Effective mass along ∇x from the ground state's density, in an orthorhombic lattice with space group Pmma

In the infinite continuum, H = −∇² + (∇²√ρ)/√ρ has ground state √ρ, where

ρ = 1 − 0.35 C₁ + 0.25 C₂ − 0.5 C₃
C₁ = cos z
C₂ = sin x sin z
C₃ = cos y cos z

The coordinates are the phases of the reciprocal basis vectors, in which ∇² = ∂x² + 1.5∂y² + 0.5∂z². For small k along ∇x the lowest band is φ|k|². Bound φ = m/m*, which is also a mean-field condensate's superfluid fraction at this density.

Bounds are rounded outwards (lower ones down, upper ones up). Percentages come from the printed numbers.

For periodic u, the state √ρ exp(iκ(x + u)) has energy κ²J, where J = ⟨ρ|∇(x + u)|²⟩ is a mean over the cell. The best u is exact to order κ², so φ = min J. Subdividing the cell proves 0.11 ≤ ρ ≤ 1.89, so φ ≥ 0.11. By Cauchy–Schwarz, any conserved current also gives a lower bound. A uniform one gives φ ≥ 1/⟨1/ρ⟩ ≥ 0.78, and straight streamlines (Leggett) the mean of each line's harmonic mean, φ ≥ 0.98. At fixed x, ρ averages to 1, so no u(x) improves on φ ≤ 1.

Any u has a residual r = ∇·ρ∇(x + u), and correcting it would lower J by exactly ⟨r (−∇·ρ∇)⁻¹ r⟩. Replacing ρ there by its extremes puts the minimum between J − R/0.11 and J − R/1.89, where R = ⟨r (−∇²)⁻¹ r⟩. These five waves are needed, with −∇²f = tf:

wave | t | mean square
f₁ = cos x sin z | 1.5 | 1/4
f₂ = cos x sin 2z | 3 | 1/4
f₃ = sin 2x | 4 | 1/2
f₄ = cos x cos y sin 2z | 4.5 | 1/8
f₅ = sin 2x cos 2z | 6 | 1/4

∇x·∇C₁ = 0, ∇x·∇C₂ = f₁ and ∇x·∇C₃ = 0. So u = 0 has r = 0.25 f₁ and R = 0.25²×(1/4)/1.5 ≈ 0.01042, giving 0.905 ≤ φ ≤ 0.995, which gains nothing from below. Next vary u in f₁.

−∇·(C₁∇f₁) = f₂
−∇·(C₂∇f₁) = (1/2) f₃ − (3/4) f₅
−∇·(C₃∇f₁) = f₄

With coefficient c₁, J = 1 − 0.125 c₁ + 0.375 c₁². Near its minimum, u = 0.17 f₁ has J ≈ 0.98959 and
r = −0.005 f₁ + 0.0595 f₂ − 0.02125 f₃ + 0.085 f₄ + 0.031875 f₅.
Then R ≈ 0.000599 (its largest parts being 49% from f₂, 34% from f₄ and 9.4% from f₃), so 0.9841 ≤ φ ≤ 0.9893. The best u has the symmetry of ∇x·∇ρ, and all such waves up to a cutoff give:

symmetrized waves in u | J ≤ | φ ≥ | φ ≤ | width/(1 − φ) | time
1 with t ≤ 1.5 | 0.9896 | 0.9843 | 0.9893 | 45% | 1 ms
3 with t ≤ 3 | 0.9893 | 0.9862 | 0.9892 | 27% | 4 ms
8 with t ≤ 5.5 | 0.98897 | 0.98814 | 0.98892 | 7.0% | 1 ms
19 with t ≤ 10 | 0.98887 | 0.98872 | 0.98886 | 1.3% | 5 ms
42 with t ≤ 17 | 0.988841 | 0.988817 | 0.988840 | 0.21% | 2 ms
95 with t ≤ 28.5 | 0.9888365 | 0.9888328 | 0.9888363 | 0.031% | 20 ms
214 with t ≤ 49.5 | 0.98883573 | 0.98883542 | 0.98883571 | 0.0026% | 13 ms

So 1.01129033 ≤ m*/m ≤ 1.01129064. Second order in ρ − 1 gives 1 − 0.01042, which is provably too high, by about 6.7% of 1 − φ. Along ∇y, φ lies in [0.9449, 0.9450], so that direction is heavier. Along ∇z, φ lies in [0.9080, 0.9081], so that direction is heavier.

Changing the modulation gives:

ρ | second order | certified φ
1 − 0.175 C₁ + 0.125 C₂ − 0.25 C₃ | 0.9974 | [0.9973, 0.9974]
1 + 0.25 C₂ − 0.5 C₃ | 0.9896 | [0.9892, 0.9893]
1 − 0.35 C₁ − 0.5 C₃ | 1 | 1
1 − 0.35 C₁ + 0.25 C₂ | 0.9896 | [0.9891, 0.9892]